The lowest band of a two-dimensional electron in a reversing magnetic field

H = −∂²/∂x² + (−i∂/∂y − A(x))² + V(x) acts in the continuum plane. The field B = A′ is −1 for x < 0, −0.5 for 0 < x < 0.5, 0 for 0.5 < x < 1.5 and 1 for x > 1.5, and A(0) = 0. V is 0.5 for 0 < x < 0.5, and otherwise 0. Enclose E, the bottom of the spectrum.

Bounds are rounded outwards (lower ones down, upper ones up), and the least values of G and the parabolas' minima are rounded down. Gaps come from the printed numbers.

Here A = −x, −½x, −0.25 and x − 1.75 in turn. For ψ = e^(iky)f(x), the potential for f is (A − k)² + V, with lowest level E(k). The commutator of the two velocities gives H ≥ B + V ≥ −1. Dropping the field altogether gives 0.

From above, take f = 8 + 2x − x² on −2 < x < 4, and 0 elsewhere.
x | ∫f² | ∫f′² | ∫Af² | ∫A²f²
−2 to 0 | 272/5 | 104/3 | 464/15 | 2816/105
0 to 0.5 | 5671/160 | 7/6 | −5839/1280 | 13809/17920
0.5 to 1.5 | 6361/80 | 1/3 | −6361/320 | 6361/1280
1.5 to 4 | 2875/32 | 215/6 | 2125/48 | 166375/3584
The best k is ⟨A⟩ ≈ 0.1959, with energy 0.2778 + 0.3047 − 0.0384 + 0.0684 (the last from V), so E ≤ 0.613.

At k = 0.1, for any continuous F, expanding ∫(f′ + Ff)² ≥ 0 bounds E(k) by the least of G = F′ − F² + (A − 0.1)² + V.
x | F | G | least
below −1 | −0.18 + 0.9x | 0.8776 + 0.524x + 0.19x² | 0.516
−1 to −0.75 | −0.24 + 0.84x | 0.7924 + 0.6032x + 0.2944x² | 0.483
−0.75 to −0.5 | −0.24 + 0.84x | 0.7924 + 0.6032x + 0.2944x² | 0.505
−0.5 to −0.25 | −0.28 + 0.76x | 0.6916 + 0.6256x + 0.4224x² | 0.484
−0.25 to 0 | −0.3 + 0.68x | 0.6 + 0.608x + 0.5376x² | 0.481
0 to 0.25 | −0.3 + 0.08x | 0.5 + 0.148x + 0.2436x² | 0.500
0.25 to 0.5 | −0.28 | 0.4316 + 0.1x + 0.25x² | 0.472
0.5 to 0.75 | −0.5 + 0.44x | 0.3125 + 0.44x − 0.1936x² | 0.484
0.75 to 1 | −0.47 + 0.4x | 0.3016 + 0.376x − 0.16x² | 0.493
1 to 1.25 | −0.43 + 0.36x | 0.2976 + 0.3096x − 0.1296x² | 0.477
1.25 to 1.5 | −0.43 + 0.36x | 0.2976 + 0.3096x − 0.1296x² | 0.470
1.5 to 1.75 | −0.67 + 0.52x | 3.4936 − 3.0032x + 0.7296x² | 0.472
1.75 to 2 | −0.81 + 0.6x | 3.3664 − 2.728x + 0.64x² | 0.470
2 to 2.25 | −0.89 + 0.64x | 3.2704 − 2.5608x + 0.5904x² | 0.493
2.25 to 2.5 | −0.89 + 0.64x | 3.2704 − 2.5608x + 0.5904x² | 0.497
above 2.5 | −1.54 + 0.9x | 1.9509 − 0.928x + 0.19x² | 0.818
So E(0.1) ≥ 0.470, against an uncertified estimate of 0.534.

Outside −2.75 ≤ k ≤ 2.5, |A − k| ≥ 2.5 for 0 ≤ x ≤ 1.5. Any zero of A − k then has 2.5 magnetic lengths of uniform field on each side. Cut out with Neumann ends, that oscillator starts above 0.98|B|, and the potential is higher everywhere else, so E(k) ≥ 0.98. In between, E(k) − k² is a minimum of functions linear in k, so it's concave and lies above its chords. Fine step potentials bound E(k) at each node:
k | E(k) ≥ | parabola below E back to the last node (rounded) | its minimum
−2.75 | 7.598 | – | –
−0.6 | 0.899 | k² + 0.2342k + 0.6795 | 0.899 at −0.6
0 | 0.539 | k² + 0.5390 | 0.539 at 0
0.11 | 0.534 | k² − 0.1555k + 0.5390 | 0.532 at 0.08
0.3 | 0.562 | k² − 0.2626k + 0.5508 | 0.533 at 0.13
1 | 0.864 | k² − 0.8686k + 0.7326 | 0.543 at 0.43
1.7 | 0.991 | k² − 2.5186k + 2.3826 | 0.796 at 1.26
2.5 | 0.999 | k² − 4.1900k + 5.2240 | 0.834 at 2.10
The weakest stretch, 0 to 0.11, gives E ≥ 0.532.

Finite elements at k = 0.089 give E ≤ 0.534100. Adding nodes where the bound is weakest, with each E(k) bounded to five places:
nodes | weakest k | lower | gap/max abs(B) | seconds
2 | 0.50 | −3.0 | 3.5 | 0.8
4 | 1.70 | 0.36 | 0.17 | 1
7 | −0.09 | 0.5311 | 0.0030 | 2
11 | 0.09 | 0.534059 | 4.1e-5 | 3
With 11 nodes, the parabolas stay above the unrounded upper bound outside [0, 0.11], so any minimizing k lies there.

At k = 0.089, ⟨x⟩ ≈ 0.97, ⟨(A − k)²⟩ ≈ 0.197 and E″ ≈ 1.4, and the regions hold 0.1767, 0.1420, 0.3667 and 0.3146 of the state (uncertified). The band dips at least 0.465 below the bulk Landau level 1.